Weighted Anderson clusters for the spin-1 Heisenberg period-three chain

Each cell n ∈ ℤ has spins aₙ, bₙ and cₙ of length 1 (ħ = 1), and

H = Σₙ [aₙ·bₙ + 2 bₙ·cₙ + 0.25 cₙ·aₙ₊₁].

Bound the ground-state energy per cell, e, by sharing each coupling among its copies in a finite cluster, equally and then optimally.

Gaps and percentage ranges come from the printed, rounded bounds, and the ranges are rounded outwards (lower ends down, upper ends up).

If the translates of K add up to H, then e is at least K's lowest level. All bounds are verified and rounded outwards. On the consecutive sites a₁, b₁, c₁, a₂ (written a₁…a₂), equal shares give

K = a₁·b₁ + 2 b₁·c₁ + (1/4) c₁·a₂.

For total spin 0, with a₁ + b₁ of length 0, 1 or 2, the matrix is [[−5/2, 4√3/3, 0], [4√3/3, −9/4, √15/3], [0, √15/3, −7/4]]. The sectors of K begin at −4.949 for total spin 0 (3 multiplets), −4.822 for 1 (6), −4.521 for 2 (6), −1.574 for 3 (3) and 3.25 for 4 (1). The lowest is a root of 32λ³ + 208λ² + 222λ − 117. So e ≥ −4.949.

On c₁…a₃, equal shares give

K = a₂·b₂ + 2 b₂·c₂ + (1/8) (c₁·a₂ + c₂·a₃).

The lowest sectors of K begin at −4.844 for total spin 0 (6 multiplets), −4.931 for 1 (15), −4.749 for 2 (15) and −4.470 for 3 (10). So e ≥ −4.931.

The lowest multiplet has ⟨c₁·a₂⟩ = −1.49 and ⟨c₂·a₃⟩ = −0.86. To first order, moving part of a positive coupling to a copy with a higher mean raises the level. Optimizing and rounding gives

K = a₂·b₂ + 2 b₂·c₂ + 0.05 c₁·a₂ + 0.2 c₂·a₃.

The lowest sectors of K begin at −4.829 for total spin 0, −4.912 for 1, −4.765 for 2 and −4.499 for 3. So e ≥ −4.912. This cluster's −4.911 in the table below uses the shares before rounding.

Matrix-product states of bond dimension χ give e ≤ −4.593 (χ = 2), −4.810 (χ = 4), −4.848 (χ = 8), −4.850 (χ = 16) and −4.851 (χ = 32 to 48). For 8 of the 16 clusters tried, picked by their results, the table has the lower bound with equal shares, that level's total spin, and the bound with optimized shares. A gap is the distance to −4.851 as a fraction of |e| ≈ 4.851.

cluster | spins | states | equal shares | total spin | gap | optimized | gap | time
a₁…a₂ | 4 | 81 | −4.949 | 0 | 2.0% | −4.949 | 2.0% | 0.02 s
c₁…a₃ | 5 | 243 | −4.931 | 1 | 1.6% | −4.911 | 1.2% | 0.02 s
b₁…a₃ | 6 | 729 | −5.206 | 0 | 7.3% | −4.911 | 1.2% | 0.05 s
a₁…a₃ | 7 | 2187 | −4.874 | 1 | 0.47% | −4.871 | 0.41% | 0.06 s
b₁…b₃ | 7 | 2187 | −5.365 | 1 | 11% | −4.895 | 0.91% | 0.07 s
c₁…c₃ | 7 | 2187 | −4.929 | 1 | 1.6% | −4.889 | 0.78% | 0.06 s
c₁…a₄ | 8 | 6561 | −4.920 | 0 | 1.4% | −4.871 | 0.41% | 0.2 s
a₁…c₃ | 9 | 19683 | −4.872 | 1 | 0.43% | −4.863 | 0.25% | 0.8 s

So −4.863 ≤ e ≤ −4.851. The lower bound comes from the row a₁…c₃, whose shares are listed below. Optimized, a₁…a₃ already beats the −4.872 of nine spins with equal shares. The cluster b₁…b₃, which cuts a₁·b₁ on the left and b₃·c₃ on the right, leaves an optimized gap of 0.044, which is 2.2 times the 0.020 of a₁…a₃, which cuts c₀·a₁ on the left and a₃·b₃ on the right. On a₁…a₃ optimizing gains 0.003. With the rest kept equal, reweighting aₙ·bₙ alone recovers 2% of the unrounded gain; bₙ·cₙ alone, 0.2%; cₙ·aₙ₊₁ alone, 50% (separate gains need not add up).

On a₁…c₃, the rounded shares below, listed from left to right, prove e ≥ −4.863. At the optimum, some state of the lowest level gives all copies of a term one mean. The means are uncertified.

term | copies' means at equal shares | new shares | common mean at the optimum | trial state
aₙ·bₙ | −1.27, −1.22, −1.09 | 0.3, 0.54, 0.16 | −1.202 | −1.199
bₙ·cₙ | −1.67, −1.69, −1.77 | 0.69, 1.06, 0.25 | −1.709 | −1.710
cₙ·aₙ₊₁ | −1.03, −1.03 | 0.13, 0.12 | −0.968 | −0.931

The classical energy is −3.25, so fluctuations deepen it by 49.2 to 49.7%. Linear spin-wave theory gives −4.7381, above [−4.863, −4.851].

With coupling J on cₙ·aₙ₊₁, the cluster c₁…a₃ has these rounded best shares. The upper bounds use χ ≤ 16.

J | equal-share bound | shares of cₙ·aₙ₊₁ | e ≥ | e ≤
0.125 | −4.786 | 0.03125, 0.09375 | −4.775 | −4.740
0.375 | −5.081 | 0.1, 0.275 | −5.052 | −4.972
0.5 | −5.234 | 0.1, 0.4 | −5.203 | −5.104
0.75 | −5.552 | 0.25, 0.5 | −5.511 | −5.391